Bounds on the magnetization of the extended Hubbard model on a chain with four-rings and three sites per cell at n = 1

Spin-½ electrons move on an infinite one-dimensional lattice with sites A, B and C in each cell. Each cell's bonds, with the far end's cell offset in brackets, are of three types:
  α: A–B
  β: B–C
  γ: A–B(1), B–A(1)
Coordination numbers are 3 for A, 4 for B, and 1 for C.

  H = Σ_bonds [−t T_ij + V q_i q_j] + Σ_sites (U/2) q_i²,

with T_ij = Σ_σ (c†_iσ c_jσ + h.c.) and q_i = n_i − 1. Here t = 1, V = 1.5 and U = 2. There is n = 1 electron per site. Let m be twice the total Sᶻ per site, and e(m) the lowest energy per site at that m. How large can m be in a ground state, with and without a field term −b m?

Bounds are rounded outwards (lower ones down, upper ones up), the lines' intercepts down and trial values Φ up. Percentages come from the printed numbers, and the percentage of saturation is rounded up.

Lower bounds come from Anderson's argument. In a symmetry-averaged state equivalent terms have equal means, so one cell of H − 2bSᶻ has the same mean as any cluster operator h with the same total coefficient for each type of term. That mean is at least the lowest level of h over all particle numbers. The coefficients are optimized on the sites A0 B0 C0 A1, and then on A0 B0 A1 B1 C1 A2 B2, there with T_ij and S_i·S_j allowed on further pairs (S_i the spin at i), in 3 s a point. Sites are named by position, so B1 is site B of cell 1. Upper bounds are from matrix-product states of bond dimension up to 56. The gap between the two is given relative to the energy 1.237 that the lowest trial state gains over uncorrelated sites, filled at random so as to minimize just the on-site terms. These have energy 0.

At m = 1/9, with sites numbered from 1 as listed, the coefficients on four sites, at b = 0, round to
  h = −T_12 − T_23 − 2 T_24 + 0.42 q_1² + 0.58 q_4² + q_2² + q_3² + 1.5 q_1 q_2 + 1.5 q_2 q_3 + 3 q_2 q_4.
With 0, 1, 2, … electrons the lowest levels are about 9.00, 0.80, −5.28, −5.344, −5.345, −5.344, −5.28, 0.80, 9.00. The proved minimum gives e ≥ −5.3451/3 ≥ −1.782.

At m = 7/9, the coefficients on four sites, at b = 3.26, round to
  h = −T_12 − T_23 − 2 T_24 − 0.26 q_1² + 1.26 q_4² + q_2² + q_3² + 1.5 q_1 q_2 + 1.5 q_2 q_3 + 3 q_2 q_4 − 2.16 Sᶻ_1 − 4.36 Sᶻ_4 − 6.52 Sᶻ_2 − 6.52 Sᶻ_3.
The levels are about 9.00, −2.36, −6.90, −9.39, −9.784, −9.39, −6.90, −2.36, 9.00. The proved minimum gives e ≥ [−9.7836 + 3.26 × 7/3]/3 ≥ −0.726.

The table's other lower bounds, including all those on 7 sites, come from separate certificates that are not shown. Unless stated otherwise, what follows uses the better lower bound in each row. Full polarization is m = 1. Each certificate holds at every m, as a line of slope b below e(m).
m | lower bound, 4 sites | lower bound, 7 sites | upper bound | gap | the better bound's line
0 | −1.782 | −1.441 | −1.237 | 16% | −1.441
1/9 | −1.782 | −1.417 | −1.236 | 15% | −1.452 + 0.309m
1/3 | −1.781 | −1.332 | −1.236 | 7.8% | −1.624 + 0.874m
5/9 | −1.451 | −0.991 | −0.865 | 10% | −1.909 + 1.652m
2/3 | −1.088 | −0.806 | −0.710 | 7.8% | −1.917 + 1.666m
7/9 | −0.726 | −0.610 | −0.523 | 7.0% | −2.744 + 2.743m
The fully polarized state is a single product state, with e(1) = 0 exactly.

Without a field, no line may lie above a trial energy at the ground state's m. Here the state with m = 0 reaches −1.237, so m ≤ (−1.237 + 1.909)/1.652 ≤ 0.41. That is 41% of saturation at most. By convexity and spin reversal e(0) is the minimum, so full polarization costs at least 0.000 + 1.237 = 1.237 and at most 0.000 + 1.441 = 1.441 per site. To beat the state with m = 7/9, saturation needs b ≥ (0.000 + 0.523)/(2/9) ≥ 2.353.

In a field, m minimizes e − bm. A line a + sm and a trial value Φ of e − bm then require a + (s − b)m ≤ Φ.
  At b = 0.5 the state with m = 1/3 reaches −1.402, so m ≤ (−1.402 + 1.909)/(1.652 − 0.5) ≤ 0.45.
  At b = 1.1 the state with m = 1/3 reaches −1.602, so m ≥ (−1.602 + 1.452)/(0.309 − 1.1) ≥ 0.18 and m ≤ (−1.602 + 1.909)/(1.652 − 1.1) ≤ 0.56.
  At b = 1.6 the state with m = 2/3 reaches −1.776, so m ≥ (−1.776 + 1.452)/(0.309 − 1.6) ≥ 0.25 and m ≤ (−1.776 + 2.744)/(2.743 − 1.6) ≤ 0.85.
  At b = 2.2 the state with m = 7/9 reaches −2.234, so m ≥ (−2.234 + 1.917)/(1.666 − 2.2) ≥ 0.59 and m ≤ (−2.234 + 2.744)/(2.743 − 2.2) ≤ 0.94.

Convexity also brackets the field that holds a given m between chords (lower limits under 0.01 are left out):
  m = 1/9: b ≤ (−1.236 + 1.417)/(2/9) ≤ 0.82
  m = 1/3: b ≤ (−0.523 + 1.332)/(4/9) ≤ 1.83
  m = 5/9: b ≥ (−0.991 + 1.236)/(2/9) ≥ 1.10 and b ≤ (−0.523 + 0.991)/(2/9) ≤ 2.11
  m = 2/3: b ≥ (−0.806 + 1.236)/(1/3) ≥ 1.29 and b ≤ (0.000 + 0.806)/(1/3) ≤ 2.42
  m = 7/9: b ≥ (−0.610 + 1.236)/(4/9) ≥ 1.40 and b ≤ (0.000 + 0.610)/(2/9) ≤ 2.75